Seven quantum particles joined as a network of 12 bonds: bounds from springs

Seven distinguishable particles of mass 1 move in the one-dimensional continuum at zero total momentum. They are bonded along 12, 13, 14, 23, 24, 25, 26, 27, 34, 35, 36, 46, and H = Σpᵢ²/2mᵢ + Σ_bonds v(r), with ħ = 1. Bound the ground-state energy E for v = √r and v = r.

Bounds are rounded outwards (lower ones down, upper ones up), and the constants in their formulas in the safe direction. Percentages come from the printed numbers.

If the kinetic energy is at least Σap², with each p conjugate to its bond, then E is at least the sum of the lowest levels e(a) of ap² + v. The naive split divides each particle's 1/2m equally among its bonds. Any springs kr²/2 on the bonds give a split that wastes nothing: if their ground state has ⟨r²⟩ = (1/2)D on a bond, then a = kD²/2 and p = Σₗ⟨rₗ·r⟩pₗ/⟨r²⟩ (optimized Hall–Post). In the tables D, a and e are rounded down in turn, and sums count each bond of a row. For k = 1 the normal modes' z = ω² solve (z − 1)(z − 2)(z − 3)(z − 5)(z − 6)(z − 7) = 0, and are 1, 2, 3, 5, 6, 7, so Σω = ΣD ≈ 11.48.
bonds | naive a | D | a
12, 26 | 1/6 + 1/12 = 1/4 | 0.91684 | 0.42029
13, 36 | 1/6 + 1/10 = 4/15 | 0.93244 | 0.43472
14, 46 | 1/6 + 1/8 = 7/24 | 0.95949 | 0.46031
23 | 1/12 + 1/10 = 11/60 | 0.80089 | 0.32071
24 | 1/12 + 1/8 = 5/24 | 0.85177 | 0.36275
25 | 1/12 + 1/4 = 1/3 | 1.02503 | 0.52534
27 | 1/12 + 1/2 = 7/12 | 1.27429 | 0.81190
34 | 1/10 + 1/8 = 9/40 | 0.86737 | 0.37616
35 | 1/10 + 1/4 = 7/20 | 1.04064 | 0.54146

For v = √r, scaling gives e(a) ≥ 1.05961 a^(1/5). The best springs obey k ∝ 1/D^(3/4), solved by iteration (0.06 s) and rounded.
bond | naive e | e at k = 1 | tuned k | D | a | e
12 (×2) | 0.803 | 0.89095 | 0.9 | 0.97160 | 0.42480 | 0.89285
13 (×2) | 0.813 | 0.89699 | 0.88 | 0.98866 | 0.43007 | 0.89506
14 (×2) | 0.828 | 0.90731 | 0.86 | 1.01970 | 0.44710 | 0.90204
23 | 0.754 | 0.84405 | 1 | 0.83858 | 0.35160 | 0.85971
24 | 0.774 | 0.86510 | 0.96 | 0.89115 | 0.38119 | 0.87372
25 | 0.850 | 0.93161 | 0.8 | 1.13421 | 0.51457 | 0.92775
27 | 0.951 | 1.01635 | 0.62 | 1.59311 | 0.78677 | 1.00998
34 | 0.786 | 0.87140 | 0.94 | 0.90793 | 0.38743 | 0.87656
35 | 0.858 | 0.93725 | 0.79 | 1.15042 | 0.52276 | 0.93069
Summing over bonds gives E ≥ 9.861 (naive), 10.85626 (k = 1) and 10.85831 (tuned k). Parabolas α + 0.936 kr²/2 that touch v lie above it, so envelope theory gives Σα + (1/2)Σω ≤ 7.685 + 5.298 × √0.936, and E ≤ 12.811. A Gaussian with variances sD has ⟨H⟩ ≤ 1.3243/s + 9.9365 s^(1/4), so E ≤ 10.953 at s = 0.605. Write it as exp(−ρ²/4s). Any function of this hyperradius ρ sees at most −0.88287∇² + 6.5553 √ρ in 6 dimensions, the operator that reproduces those terms, so E ≤ 10.925.
Thus 10.85831 ≤ E ≤ 10.925. Relative to the best upper bound, the three splits fall short by 9.7%, 0.63% and 0.61%, and the envelope misses by 17%. Tuning the springs closes 3% of the gap left at k = 1.

For v = r, scaling gives e(a) ≥ 1.01879 a^(1/3). The best springs obey k ∝ 1/√D, solved by iteration (0.06 s) and rounded.
bond | naive e | e at k = 1 | tuned k | D | a | e
12 (×2) | 0.6417 | 0.76313 | 0.93 | 0.95272 | 0.42206 | 0.76420
13 (×2) | 0.6557 | 0.77176 | 0.92 | 0.96878 | 0.43172 | 0.76999
14 (×2) | 0.6756 | 0.78662 | 0.91 | 0.99786 | 0.45305 | 0.78246
23 | 0.5787 | 0.69735 | 1 | 0.82554 | 0.34075 | 0.71159
24 | 0.6039 | 0.72658 | 0.97 | 0.87773 | 0.37364 | 0.73378
25 | 0.7063 | 0.82204 | 0.87 | 1.09268 | 0.51936 | 0.81891
27 | 0.8512 | 0.95042 | 0.75 | 1.45797 | 0.79712 | 0.94462
34 | 0.6196 | 0.73543 | 0.96 | 0.89362 | 0.38330 | 0.74005
35 | 0.7179 | 0.83037 | 0.86 | 1.10925 | 0.52908 | 0.82399
Summing over bonds gives E ≥ 8.0236 (naive), 9.40521 (k = 1) and 9.40624 (tuned k). Parabolas α + 1.81 kr²/2 that touch v lie above it, so envelope theory gives Σα + (1/2)Σω ≤ 3.6576 + 5.4519 × √1.81, and E ≤ 10.9924. A Gaussian with variances sD has ⟨H⟩ ≤ 1.3630/s + 9.5869 √s, so E ≤ 9.4563 at s = 0.432. Functions of its hyperradius see at most −0.90867∇² + 4.0796 ρ in 6 dimensions, so E ≤ 9.4405.
Thus 9.40624 ≤ E ≤ 9.4405. Relative to the best upper bound, the three splits fall short by 15%, 0.37% and 0.36%, and the envelope misses by 16%. Tuning the springs closes 3% of the gap left at k = 1.